XY network of six spins with a mode that stretches one bond

With Pauli matrices X, Y, Z, and no cut-off on the quanta, whose energy is the unit,
H = h + a†a + gV(a + a†), g = 0.6,
h = X₁ + X₂ + X₃ + X₄ + X₅ + X₆ + X₁X₂ + Y₁Y₂ + X₁X₄ + Y₁Y₄ + X₂X₃ + Y₂Y₃ + X₂X₄ + Y₂Y₄ + X₂X₅ + Y₂Y₅ + X₂X₆ + Y₂Y₆ + X₃X₄ + Y₃Y₄ + X₄X₅ + Y₄Y₅ + X₄X₆ + Y₄Y₆,
V = X₂X₄ + Y₂Y₄.
Enclose the lowest energy E.

Bounds, which may include a small safety margin, are rounded outwards (lower ones down, upper ones up). Gaps come from the printed numbers.

h has the lowest level −10.36649. With |A|² = A†A, dropping |a + gV|² leaves h − 0.36V² ≥ −11.046, where
V² = 2 − 2Z₂Z₄.
The bound ignores the commutators
C = [h, V] = 2i(Y₂Z₄ + Z₂Y₄) + 2i(X₁Y₂Z₄ + X₁Z₂Y₄ − Y₁X₂Z₄ − Y₁Z₂X₄ − X₂Y₃Z₄ + Y₂X₃Z₄ + Z₂X₃Y₄ − Z₂Y₃X₄ − X₂Z₄Y₅ + Y₂Z₄X₅ − Z₂X₄Y₅ + Z₂Y₄X₅ − X₂Z₄Y₆ + Y₂Z₄X₆ − Z₂X₄Y₆ + Z₂Y₄X₆),
D = [V, C] = −4(X₂ + X₄) − 4(X₁X₂ + Y₁Y₂ + X₁X₄ + Y₁Y₄ + X₂X₃ + Y₂Y₃ + X₂X₅ + Y₂Y₅ + X₂X₆ + Y₂Y₆ + X₃X₄ + Y₃Y₄ + X₄X₅ + Y₄Y₅ + X₄X₆ + Y₄Y₆),
C†C = 72 + 16(X₁ + X₃ + X₅ + X₆) − 8(Z₁Z₂ + Z₁Z₄ + Z₂Z₃ + Z₂Z₅ + Z₂Z₆ + Z₃Z₄ + Z₄Z₅ + Z₄Z₆) + 16(X₁X₃ + Y₁Y₃ + X₁X₅ + Y₁Y₅ + X₁X₆ + Y₁Y₆ + X₃X₅ + Y₃Y₅ + X₃X₆ + Y₃Y₆ + X₅X₆ + Y₅Y₆) + 40X₂X₄ + 32Y₂Y₄ + 16(X₁X₂X₄ + X₂X₃X₄ + X₂X₄X₅ + X₂X₄X₆) + 8(Y₁X₂Y₄ + Y₁Y₂X₄ + X₂Y₃Y₄ + Y₂Y₃X₄ + X₂Y₄Y₅ + Y₂X₄Y₅ + X₂Y₄Y₆ + Y₂X₄Y₆) + 16(X₁X₂X₃X₄ + Y₁Y₂Y₃Y₄ + X₁X₂X₄X₅ + Y₁Y₂Y₄Y₅ + X₁X₂X₄X₆ + Y₁Y₂Y₄Y₆ + X₂X₃X₄X₅ + Y₂Y₃Y₄Y₅ + X₂X₃X₄X₆ + Y₂Y₃Y₄Y₆ + X₂X₄X₅X₆ + Y₂Y₄Y₅Y₆) + 8(X₁X₂Y₃Y₄ + X₁Y₂Y₃X₄ + Y₁X₂X₃Y₄ + Y₁Y₂X₃X₄ + X₁X₂Y₄Y₅ + X₁Y₂X₄Y₅ + Y₁X₂Y₄X₅ + Y₁Y₂X₄X₅ + X₁X₂Y₄Y₆ + X₁Y₂X₄Y₆ + Y₁X₂Y₄X₆ + Y₁Y₂X₄X₆ + X₂X₃Y₄Y₅ + X₂Y₃Y₄X₅ + Y₂X₃X₄Y₅ + Y₂Y₃X₄X₅ + X₂X₃Y₄Y₆ + X₂Y₃Y₄X₆ + Y₂X₃X₄Y₆ + Y₂Y₃X₄X₆ + X₂Y₄X₅Y₆ + X₂Y₄Y₅X₆ + Y₂X₄X₅Y₆ + Y₂X₄Y₅X₆).

Eigenstates have ⟨[H, Va]⟩ = ⟨(C − V)a − gV²⟩ = 0. Adding cg times this and its adjoint turns the square into |a + g(1 − c)V − gcC|², and leaves h − g²[(1 + c²)V² − c(1 − c)D + c²C†C]. Its lowest level, a lower bound on E for any c, is at least −10.859 at c = 0.02, −10.798 at 0.03, −10.737 at 0.05, −10.960 at 0.1 and −11.757 at 0.15 (near the best of eleven values tried, 10 ms in all). For c = 0.05 the operator is
h − 0.3609V² + 0.0171D − 0.0009C†C.

The adiabatic bound works with the coordinate q = (a + a†)/2 instead. The zero-point energy of an oscillator of frequency κ gives a†a ≥ (1 − κ²)q² − (1 − κ)/2, and what is left can be minimized at each q. The lowest level of h + 1.2qV is concave in q, so it lies above its chords, and its slope is at most 2.4 in size. At q = −1.4, −1.2, …, 1.4 it is at least −12.055, −11.791, −11.535, −11.287, −11.046, −10.812, −10.586, −10.367, −10.155, −9.951, −9.754, −9.564, −9.38, −9.204, −9.361. With κ = 0.45 the worst piece is −10.323 + 1.205q + 0.7975q² − 0.275, at q ≈ −0.755, so E ≥ −11.054. A finer and wider grid gives −11.053 at κ = 0.45, and a coherent state at q = −0.6 gives E ≤ −10.685.

Ritz gives −10.623 with 1 quantum, −10.689 with 2 and −10.70719 with 4. From below, E ≥ x if every 64×64 pivot Fₙ = h + n − x − (n + 1)g²VFₙ₊₁⁻¹V is positive, where a completed square shows Fₙ ≥ n/2 for large n. With that and Ritz at 19 quanta, E is in [−10.7076070, −10.7076069] (60 ms). Relative to the shift from h's level (≈ 0.341) the gaps are 99% (square), 8.6% (commutator) and 101% (adiabatic).

uncertified means | h | V² | D | C†C
lowest level at c = 0 | −10.33 | 1.98 | 31.80 | 259.29
at c = 0.05 | −10.33 | 1.98 | 31.76 | 258.65
Ritz state, with ⟨a†a⟩ ≈ 0.35 | −10.31 | 1.98 | 31.71 | 259.13

As g varies, with the lower bounds on the left:
g | square | commutator (c) | adiabatic (κ) | E | coherent state
0.15 | −10.407 | −10.388 (0.05) | −10.509 (0.85) | [−10.387, −10.386] | −10.384
0.3 | −10.530 | −10.454 (0.05) | −10.666 (0.7) | [−10.446, −10.445] | −10.440
0.45 | −10.741 | −10.567 (0.05) | −10.844 (0.6) | [−10.551, −10.550] | −10.537
0.6 | −11.046 | −10.737 (0.05) | −11.053 (0.45) | [−10.708, −10.707] | −10.685
0.9 | −11.988 | −11.302 (0.05) | −11.633 (0.2) | [−11.239, −11.238] | −11.188
1.2 | −13.478 | −12.346 (0.05) | −12.659 (0.1) | [−12.257, −12.256] | −12.178